Bounds on the charge gap of a C₁₁H₇ radical with two squares and one pentagon in the Hubbard model

The molecule is C₁₁H₇, with the SMILES [CH2]C1=C2C(=C3C=CC=C32)C1=C. Its 11 carbons, numbered in that order, have one π orbital each, and the 13 bonds are 1–2–…–9, 10–11, 2–10, 3–9, 4–10 and 5–9. The Hamiltonian is H = −t Σ hᵢⱼ + U Σ nᵢ↑nᵢ↓, where hᵢⱼ = Σσ (c†ᵢσ cⱼσ + h.c.) hops along a bond. Here t = 1 and U = 2, so energies are in units of t.

E(N) is the lowest energy of this finite lattice model with N π electrons and any spin. We bound Δ = E(12) + E(10) − 2E(11), the model's ionization energy less its electron affinity.

Bounds are rounded outwards (lower ones down, upper ones up). Differences and percentages come from the printed numbers.

The Hückel levels are −2.6597, −1.8549, −1 (twice), −0.6180, 0, 0.3820, 0.8549, 1.6180, 1.6597 and 2.6180, so 11 free electrons leave an open shell, with one in the orbital at 0. Atom by atom, the frontier orbital is (0.38, 0, −0.38, −0.38, 0.38, 0, −0.38, 0, 0.38, 0, 0.38) at 0.

energy | N = 10 | N = 11 | N = 12 | second difference
free electrons | −14.2652 | −14.2652 | −14.2652 | 0.0000
least interaction energy | 0 | 0 | 2 | 2
best determinant found (upper bounds) | −9.688 | −8.896 | −7.823 | 0.281
Lanczos vector (upper bounds) | −10.442 | −9.617 | −8.499 | 0.293

The Lanczos vectors have spins 0, 1/2 and 0. To prove Δ > 0, lower bounds on E(10) and E(12) must add up to more than 2×(−9.617) = −19.234. For each N we minimize ⟨H⟩ over moments for which ⟨A†B⟩ is a positive semidefinite matrix and ⟨A†(Σnᵢ − N)⟩ = 0, averaging over the symmetry (1↔11, 2↔10, 3↔4, 5↔9, 6↔8), and verify the dual solution in interval arithmetic. For N = 11 every multiplet has a member with total Sᶻ = ½, so that is fixed too. Rung 0 draws A and B from 1, cᵢσ, nᵢ, nᵢ↑nᵢ↓, cᵢ↑cᵢ↓ and the spins Sᵢ, and each later rung adds a family, all together with adjoints, spin-rotated images and i ↔ j.

rung | added | most moments | seconds | E(10) ≥ | E(11) ≥ | E(12) ≥ | Δ ≥ | Δ ≤
0 | – | 393 | 0.5 | −14.261 | −14.205 | −12.266 | −7.293 | 9.469
1 | nᵢ↓cᵢ↑ on the 11 atoms | 563 | 0.7 | −11.054 | −10.255 | −9.149 | −0.969 | 1.569
2 | Sᶻᵢcⱼ↑ + S⁻ᵢcⱼ↓ on the 13 bonds | 1364 | 4.7 | −10.739 | −9.934 | −8.825 | −0.330 | 0.927
3 | Sᶻᵢcₖ↑ + S⁻ᵢcₖ↓ on the 17 pairs i, k two bonds apart | 3291 | 39 | −10.629 | −9.814 | −8.683 | −0.078 | 0.687
4 | c†ᵢσ cⱼσ′ and cᵢσ cⱼσ′ on the 13 bonds | 4289 | 72 | −10.626 | −9.810 | −8.682 | −0.074 | 0.679

No rung decides the sign of Δ, which the trial states put at 0.293. The last brackets on the three energies are 0.184, 0.193 and 0.183 wide, which makes that on Δ 0.753 wide, or 257% of the trial states' |Δ|.

Rung 2 gives these bounds when it is told less about the sector.

rung 2 with | E(10) ≥ | E(11) ≥ | E(12) ≥ | Δ ≥ | Δ ≤
no condition on Sᶻ | −10.739 | −9.991 | −8.825 | −0.330 | 1.041
only ⟨Σnᵢ⟩ = N | −10.739 | −9.991 | −8.825 | −0.330 | 1.041

These are some of the last rung's uncertified moments, with the symmetry-averaged trial states' in brackets.

moment | N = 10 | N = 11 | N = 12
⟨n₁⟩ | 0.903 (0.904) | 0.988 (0.987) | 1.066 (1.051)
⟨n₂⟩ | 0.946 (0.961) | 0.996 (0.997) | 1.044 (1.029)
⟨n₃⟩ | 0.827 (0.806) | 0.954 (0.942) | 1.058 (1.039)
⟨n₅⟩ | 0.917 (0.912) | 1.027 (1.033) | 1.154 (1.183)
⟨n₆⟩ | 0.948 (0.963) | 1.023 (1.026) | 1.108 (1.109)
⟨n₇⟩ | 0.916 (0.907) | 1.022 (1.030) | 1.141 (1.177)
Σ⟨nᵢ↑nᵢ↓⟩ | 1.381 (1.533) | 1.774 (1.910) | 2.365 (2.499)

For other values of U rung 2 gives:

U | E(10) | E(11) | E(12) | Δ ≥ | trial Δ | Δ ≤
1 | [−12.257, −12.159] | [−11.851, −11.737] | [−11.310, −11.184] | −0.093 | 0.131 | 0.359
4 | [−8.711, −8.019] | [−7.231, −6.605] | [−4.797, −4.125] | −0.298 | 1.066 | 2.318
8 | [−6.694, −5.651] | [−4.444, −3.824] | [1.263, 2.244] | 2.217 | 4.241 | 5.481
16 | [−5.202, −4.093] | [−2.399, −2.023] | [10.793, 11.853] | 9.637 | 11.806 | 12.558